Testing 13 moments of five fermion modes

The c are fermion operators, and n = c†c. Does any state have these means?
  (a) ⟨n₂⟩ = 0.55, ⟨n₃⟩ = 0.45, ⟨n₄⟩ = 0.9, ⟨n₅⟩ = 0.55, ⟨n₁n₄⟩ = 0.55, ⟨n₁n₅⟩ = 0.2, ⟨n₂n₅⟩ = 0.3, ⟨c†₄c₅⟩ = 0.25, ⟨n₁c†₄c₅⟩ = 0.05, ⟨n₃c†₁c₄⟩ = 0, ⟨n₃c†₁c₅⟩ = −0.3, ⟨n₃c†₂c₅⟩ = −0.2, ⟨c†₁c†₂c₅c₄⟩ = 0
  (b) ⟨n₂⟩ = 0.88, ⟨n₃⟩ = 0.92, ⟨n₄⟩ = 0.1, ⟨n₅⟩ = 0.88, ⟨n₁n₄⟩ = 0.08, ⟨n₁n₅⟩ = 0.04, ⟨n₂n₅⟩ = 0.76, ⟨c†₄c₅⟩ = 0.1, ⟨n₁c†₄c₅⟩ = 0.12, ⟨n₃c†₁c₄⟩ = 0.08, ⟨n₃c†₁c₅⟩ = −0.12, ⟨n₃c†₂c₅⟩ = −0.22, ⟨c†₁c†₂c₅c₄⟩ = 0.04
  (c) ⟨n₂⟩ = 0.3, ⟨n₃⟩ = 0.1, ⟨n₄⟩ = 0.6, ⟨n₅⟩ = 0.5, ⟨n₁n₄⟩ = 0.1, ⟨n₁n₅⟩ = 0.3, ⟨n₂n₅⟩ = 0, ⟨c†₄c₅⟩ = 0.3, ⟨n₁c†₄c₅⟩ = 0.1, ⟨n₃c†₁c₄⟩ = −0.1, ⟨n₃c†₁c₅⟩ = 0, ⟨n₃c†₂c₅⟩ = −0.1, ⟨c†₁c†₂c₅c₄⟩ = −0.2
  (d) ⟨n₂⟩ = 0.6, ⟨n₃⟩ = 0.62, ⟨n₄⟩ = 0.78, ⟨n₅⟩ = 0.64, ⟨n₁n₄⟩ = 0.16, ⟨n₁n₅⟩ = 0.18, ⟨n₂n₅⟩ = 0.32, ⟨c†₄c₅⟩ = 0.38, ⟨n₁c†₄c₅⟩ = 0.34, ⟨n₃c†₁c₄⟩ = 0.12, ⟨n₃c†₁c₅⟩ = −0.24, ⟨n₃c†₂c₅⟩ = −0.36, ⟨c†₁c†₂c₅c₄⟩ = −0.3

(a) For A = x₁·c†₁c₄ + x₂·c†₁c₅ + x₃·n₃ + x₄·c†₅c₂ with real x, every state has ⟨A†A⟩ = xᵀMx ≥ 0 (the G condition). Here Mᵢⱼ is the real part of ⟨Oᵢ†Oⱼ⟩, for the operators O in A. The given means are real, so the adjoint of each operator has the same mean:
  M₁₁ = ⟨n₄⟩ − ⟨n₁n₄⟩; M₁₂ = ⟨c†₄c₅⟩ − ⟨n₁c†₄c₅⟩; M₁₃ = ⟨n₃c†₁c₄⟩; M₁₄ = ⟨c†₁c†₂c₅c₄⟩
  M₂₂ = ⟨n₅⟩ − ⟨n₁n₅⟩; M₂₃ = ⟨n₃c†₁c₅⟩; M₂₄ = 0
  M₃₃ = ⟨n₃⟩; M₃₄ = ⟨n₃c†₂c₅⟩
  M₄₄ = ⟨n₂⟩ − ⟨n₂n₅⟩
With the given numbers, M = [[0.35, 0.2, 0, 0], [0.2, 0.35, −0.3, 0], [0, −0.3, 0.45, −0.2], [0, 0, −0.2, 0.25]]. No principal 2 × 2 minor is negative. Completing squares,
  20xᵀMx = (1/5)(−4x₃ + 5x₄)² + (1/7)(7x₁ + 4x₂)² + (3/77)(11x₂ − 14x₃)² − (101/55)x₃².

The squared forms are independent, so a negative coefficient makes xᵀMx negative for some x, and no state has these means. For example, A = −2n₃ + c†₁c₄ − 2c†₁c₅ − c†₅c₂ demands ⟨n₂⟩ + 4⟨n₃⟩ + ⟨n₄⟩ + 4⟨n₅⟩ − 4⟨c†₄c₅⟩ − ⟨n₁n₄⟩ − 4⟨n₁n₅⟩ − ⟨n₂n₅⟩ + 4⟨n₁c†₄c₅⟩ − 4⟨n₃c†₁c₄⟩ + 8⟨n₃c†₁c₅⟩ + 4⟨n₃c†₂c₅⟩ − 2⟨c†₁c†₂c₅c₄⟩ ≥ 0, but 0.55 + 4·0.45 + 0.9 + 4·0.55 − 4·0.25 − 0.55 − 4·0.2 − 0.3 + 4·0.05 + 8·(−0.3) + 4·(−0.2) = −0.2.

(b) With the given numbers, M = [[0.02, −0.02, 0.08, 0.04], [−0.02, 0.84, −0.12, 0], [0.08, −0.12, 0.92, −0.22], [0.04, 0, −0.22, 0.12]]. Completing squares,
  50xᵀMx = (1/6)(2x₁ − 11x₃ + 6x₄)² + (1/3)(x₁ − 3x₂ + 23x₃)² + (1/39)(39x₂ + 17x₃)² − (12317/78)x₃².

No state has these means: A = −n₃ + 2c†₁c₄ − 2c†₅c₂ demands 4⟨n₂⟩ + ⟨n₃⟩ + 4⟨n₄⟩ − 4⟨n₁n₄⟩ − 4⟨n₂n₅⟩ − 4⟨n₃c†₁c₄⟩ + 4⟨n₃c†₂c₅⟩ − 8⟨c†₁c†₂c₅c₄⟩ ≥ 0, but 4·0.88 + 0.92 + 4·0.1 − 4·0.08 − 4·0.76 − 4·0.08 + 4·(−0.22) − 8·0.04 = −0.04.

(c) With the given numbers, M = [[0.5, 0.2, −0.1, −0.2], [0.2, 0.2, 0, 0], [−0.1, 0, 0.1, −0.1], [−0.2, 0, −0.1, 0.3]]. Completing squares,
  10xᵀMx = 2(x₁ + x₂)² + (−x₁ + x₃ − x₄)² + (1/2)(2x₁ − 3x₄)² − (5/2)x₄².

No state has these means: A = n₃ + c†₁c₄ − c†₁c₅ + c†₅c₂ demands ⟨n₂⟩ + ⟨n₃⟩ + ⟨n₄⟩ + ⟨n₅⟩ − 2⟨c†₄c₅⟩ − ⟨n₁n₄⟩ − ⟨n₁n₅⟩ − ⟨n₂n₅⟩ + 2⟨n₁c†₄c₅⟩ + 2⟨n₃c†₁c₄⟩ − 2⟨n₃c†₁c₅⟩ + 2⟨n₃c†₂c₅⟩ + 2⟨c†₁c†₂c₅c₄⟩ ≥ 0, but 0.3 + 0.1 + 0.6 + 0.5 − 2·0.3 − 0.1 − 0.3 + 2·0.1 + 2·(−0.1) + 2·(−0.1) + 2·(−0.2) = −0.1.

(d) With the given numbers, M = [[0.62, 0.04, 0.12, −0.3], [0.04, 0.46, −0.24, 0], [0.12, −0.24, 0.62, −0.36], [−0.3, 0, −0.36, 0.28]]. Completing squares,
  50xᵀMx = (1/14)(−15x₁ − 18x₃ + 14x₄)² + (1/23)(2x₁ + 23x₂ − 12x₃)² + (1/41377)(−1971x₁ + 257x₃)² − (40675/514)x₁².

No state has these means: A = n₃ + c†₁c₄ + 2c†₅c₂ demands 4⟨n₂⟩ + ⟨n₃⟩ + ⟨n₄⟩ − ⟨n₁n₄⟩ − 4⟨n₂n₅⟩ + 2⟨n₃c†₁c₄⟩ + 4⟨n₃c†₂c₅⟩ + 4⟨c†₁c†₂c₅c₄⟩ ≥ 0, but 4·0.6 + 0.62 + 0.78 − 0.16 − 4·0.32 + 2·0.12 + 4·(−0.36) + 4·(−0.3) = −0.04.